Comparing nine minima of two electrons on four charges 1/2

Two electrons move in the continuum around fixed charges 1/2, 1/2, 1/2 and 1/2. In atomic units Ĥ has their kinetic energy and all Coulomb energies, including C/R among the centres. E(R) is the lowest level of the symmetry named:
(a) X(2), X(3) and X(4) form an equilateral triangle, at a distance R from X(1) at its centre: ¹A₂″ of D3h
(b) X(2), X(3) and X(4) form an equilateral triangle, at a distance R from X(1) at its centre: ³A₁′ of D3h
(c) X(2), X(3) and X(4) form an equilateral triangle, at a distance R from X(1) at its centre: ³E′ of D3h
(d) X(2), X(3) and X(4) form an equilateral triangle, at a distance R from X(1) at its centre: ³A₂″ of D3h
(e) X(1), X(2), X(3) and X(4) go round a square of side R: ¹Eu of D4h
(f) X(1), X(2), X(3) and X(4) go round a square of side R: ¹A₂u of D4h
(g) X(1), X(2), X(3) and X(4) go round a square of side R: ³A₁g of D4h
(h) X(1), X(2), X(3) and X(4) go round a square of side R: ³Eu of D4h
(i) X(1), X(2), X(3) and X(4) go round a square of side R: ³A₂u of D4h
How do their minima over R compare?

Bounds are rounded outwards (lower ones down, upper ones up). Differences between minima and their percentages come from the printed bounds.

At sizes chosen from an uncertified scan of each curve, correlated Gaussians give upper bounds. Lower bounds come from Bazley's projection of the repulsion, or from Temple's inequality weighted by the inverse kinetic energy, with Bazley's bound on the next level of the same symmetry. Near each minimum:

curve | C | enclosures of E at sizes R
(a) | 3·(1/4)/1 + 3·(1/4)/1.732 ≈ 1.183 | [−0.306875, −0.306542] at 2.45, [−0.307529, −0.307153] at 2.61, [−0.307071, −0.306555] at 2.8
(b) | 3·(1/4)/1 + 3·(1/4)/1.732 ≈ 1.183 | [−0.319068, −0.318887] at 2.57, [−0.319249, −0.319113] at 2.69, [−0.319025, −0.318892] at 2.83
(c) | 3·(1/4)/1 + 3·(1/4)/1.732 ≈ 1.183 | [−0.4085214, −0.4084794] at 2.73, [−0.4085827, −0.4085489] at 2.78, [−0.4085069, −0.4084733] at 2.85
(d) | 3·(1/4)/1 + 3·(1/4)/1.732 ≈ 1.183 | [−0.3266755, −0.3266203] at 2.48, [−0.3267892, −0.3267297] at 2.55, [−0.3266795, −0.3266131] at 2.62
(e) | 4·(1/4)/1 + 2·(1/4)/1.414 ≈ 1.354 | [−0.3367712, −0.3367482] at 3.13, [−0.3368127, −0.3367868] at 3.2, [−0.3367590, −0.3367380] at 3.26
(f) | 4·(1/4)/1 + 2·(1/4)/1.414 ≈ 1.354 | [−0.305090, −0.304641] at 2.62, [−0.306986, −0.305613] at 2.85, [−0.305013, −0.304565] at 3.1
(g) | 4·(1/4)/1 + 2·(1/4)/1.414 ≈ 1.354 | [−0.3097791, −0.3096837] at 2.62, [−0.309974, −0.309866] at 2.7, [−0.3097836, −0.3096862] at 2.81
(h) | 4·(1/4)/1 + 2·(1/4)/1.414 ≈ 1.354 | [−0.41595374, −0.41595118] at 3.118, [−0.41595804, −0.41595552] at 3.13, [−0.41595326, −0.41595092] at 3.152
(i) | 4·(1/4)/1 + 2·(1/4)/1.414 ≈ 1.354 | [−0.3278570, −0.3278359] at 2.74, [−0.3278962, −0.3278761] at 2.78, [−0.3278685, −0.3278424] at 2.825

Scaling lengths by R turns R²Ĥ into a kinetic energy plus R times a fixed potential, so R²E is concave and lies above its chords. The chords through those sizes bound the minimum, and chords through further ones, which are not listed, show that E is higher in the rest of the range given. Where that range is open at one end or both, bounds without the electrons' repulsion cover what remains. A minimum over less than all R may be only local.

curve | sizes solved | range | R at the minimum | minimum | above (h)
(a) | 11 | R ≤ 23 | 2.45 to 2.8 | [−0.30771, −0.307153] | [0.10824552, 0.1088081] (±0.26%)
(b) | 12 | R ≤ 19 | 2.57 to 2.83 | [−0.31936, −0.319113] | [0.09659552, 0.0968481] (±0.13%)
(c) | 10 | R ≤ 13 | 2.73 to 2.85 | [−0.408614, −0.4085489] | [0.00734152, 0.0074122] (±0.48%)
(d) | 11 | R ≤ 17 | 2.48 to 2.62 | [−0.326810, −0.3267297] | [0.08914552, 0.0892314] (±0.048%)
(e) | 13 | all R | 3.13 to 3.26 | [−0.336836, −0.3367868] | [0.07911952, 0.0791743] (±0.035%)
(f) | 9 | R ≤ 16 | 2.62 to 3.1 | [−0.3071, −0.305613] | [0.10885552, 0.1103481] (±0.68%)
(g) | 12 | all R | 2.62 to 2.81 | [−0.31002, −0.309866] | [0.10593552, 0.1060951] (±0.075%)
(h) | 13 | all R | 3.118 to 3.152 | [−0.4159611, −0.41595552] | —
(i) | 12 | all R | 2.74 to 2.825 | [−0.327906, −0.3278761] | [0.08804952, 0.0880850] (±0.020%)

The minima are ordered (h) < (c) < (e) < (i) < (d) < (b) < (g) < (a) < (f). At R = 3.13, (h) is at least 0.00734152 below each of the others anywhere in its range. Nothing is proved about other shapes.